The curvature of the energy in N for the spin-1/2 XXZ model on a square pyramid

The bonds ⟨ij⟩ are 1–2, 1–4, 1–5, 2–3, 2–5, 3–4, 3–5, 4–5. H = Σ J [Δ SᵢᶻSⱼᶻ − SᵢˣSⱼˣ − SᵢʸSⱼʸ], in the sector whose total Sᶻ is N below its maximum. With E(N) the lowest eigenvalue, is G = E(N + 1) + E(N − 1) − 2E(N) positive?
  (a) N = 2; J = 8 on 1–2, 1–4, 2–3, 3–4 and 4 elsewhere; Δ = 1
  (b) N = 2; J = 4; Δ = 2

Bounds are rounded outwards (lower ones down, upper ones up). Percentages come from the rounded numbers as printed.

(a) Take N = 1. No off-diagonal element is positive, so by Perron–Frobenius some ground state is nonnegative and has every symmetry. Up to the site permutations (1 2 3 4) and (1 3), the amplitudes (with their weights) are ψ₁ on ↓↑↑↑↑ (4), ψ₂ on ↑↑↑↑↓ (1). The weight w counts the configurations that share an amplitude. H is symmetric for the squared norm Σ wψ², and ⟨H⟩ = Σ wψ(Hψ)/Σ wψ². On the amplitudes, H acts as
  (Hψ)₁ = −6ψ₁ − 2ψ₂
  (Hψ)₂ = −8ψ₁ + 4ψ₂
For any positive ψ, the lowest level is a weighted average of the entry-by-entry ratios Hψ/ψ, as the overlap of ψ with that nonnegative ground state shows. So the least ratio is a lower bound (Barta), while ⟨H⟩ is an upper bound. ψ = (37, 26) gives Hψ = (−274, −192), with ratios of about −7.41, −7.38. The least gives E(1) ≥ −274/37 ≥ −7.4055, and ⟨H⟩ = (−40552 − 4992)/(5476 + 676) = −5693/769 ≤ −7.4031.

Take N = 2. The amplitudes (with their weights) are ψ₁ on ↓↓↑↑↑ (4), ψ₂ on ↓↑↓↑↑ (2), ψ₃ on ↓↑↑↑↓ (4). Now
  (Hψ)₁ = −8ψ₂ − 4ψ₃
  (Hψ)₂ = −16ψ₁ − 8ψ₂ − 4ψ₃
  (Hψ)₃ = −4ψ₁ − 2ψ₂ − 10ψ₃
ψ = (21, 39, 19) gives Hψ = (−388, −724, −352), with ratios of about −18.48, −18.56, −18.53. The least gives E(2) ≥ −724/39 ≥ −18.5642, and ⟨H⟩ = (−32592 − 56472 − 26752)/(1764 + 3042 + 1444) ≤ −18.5305.

Take N = 3. The amplitudes (with their weights) are ψ₁ on ↓↓↓↑↑ (4), ψ₂ on ↓↓↑↑↓ (4), ψ₃ on ↓↑↓↑↓ (2). Now
  (Hψ)₁ = −10ψ₁ − 4ψ₂ − 2ψ₃
  (Hψ)₂ = −4ψ₁ − 8ψ₃
  (Hψ)₃ = −4ψ₁ − 16ψ₂ − 8ψ₃
ψ = (19, 21, 39) gives Hψ = (−352, −388, −724), with ratios of about −18.53, −18.48, −18.56. The least gives E(3) ≥ −724/39 ≥ −18.5642, and ⟨H⟩ = (−26752 − 32592 − 56472)/(1444 + 1764 + 3042) ≤ −18.5305.

Hence G ≥ −18.5642 − 7.4055 − 2·(−18.5305) = 11.0913 and G ≤ −18.5305 − 7.4031 − 2·(−18.5642) = 11.1948, a range of 0.93% of the uncertified numerical value 11.127. So G > 0, and at any chemical potential μ strictly between −11.125 and −0.0337, E − μN is lower at N = 2 than at 1 or 3.

(b) Take N = 1. Up to the site permutations (1 2 3 4) and (1 3), the amplitudes (with their weights) are ψ₁ on ↓↑↑↑↑ (4), ψ₂ on ↑↑↑↑↓ (1). Now
  (Hψ)₁ = −2ψ₂
  (Hψ)₂ = −8ψ₁
ψ = (1, 2) gives Hψ = (−4, −8), and the ratios are all equal, so E(1) = −4.

Take N = 2. The amplitudes (with their weights) are ψ₁ on ↓↓↑↑↑ (4), ψ₂ on ↓↑↓↑↑ (2), ψ₃ on ↓↑↑↑↓ (4). Now
  (Hψ)₁ = −4ψ₂ − 4ψ₃
  (Hψ)₂ = −8ψ₁ − 8ψ₂ − 4ψ₃
  (Hψ)₃ = −4ψ₁ − 2ψ₂ − 8ψ₃
ψ = (17, 37, 23) gives Hψ = (−240, −524, −326), with ratios of about −14.12, −14.16, −14.17. The least gives E(2) ≥ −326/23 ≥ −14.1740, and ⟨H⟩ = (−16320 − 38776 − 29992)/(1156 + 2738 + 2116) ≤ −14.1577.

Take N = 3. The amplitudes (with their weights) are ψ₁ on ↓↓↓↑↑ (4), ψ₂ on ↓↓↑↑↓ (4), ψ₃ on ↓↑↓↑↓ (2). Now
  (Hψ)₁ = −8ψ₁ − 4ψ₂ − 2ψ₃
  (Hψ)₂ = −4ψ₁ − 4ψ₃
  (Hψ)₃ = −4ψ₁ − 8ψ₂ − 8ψ₃
ψ = (23, 17, 37) gives Hψ = (−326, −240, −524), with ratios of about −14.17, −14.12, −14.16. The least gives E(3) ≥ −326/23 ≥ −14.1740, and ⟨H⟩ = (−29992 − 16320 − 38776)/(2116 + 1156 + 2738) ≤ −14.1577.

Hence G ≥ −14.174 − 4 − 2·(−14.1577) = 10.1414 and G ≤ −14.1577 − 4 − 2·(−14.174) = 10.1903, a range of 0.48% of the numerical value 10.158. So G > 0, and at any chemical potential μ strictly between −10.1577 and −0.0163, E − μN is lower at N = 2 than at 1 or 3.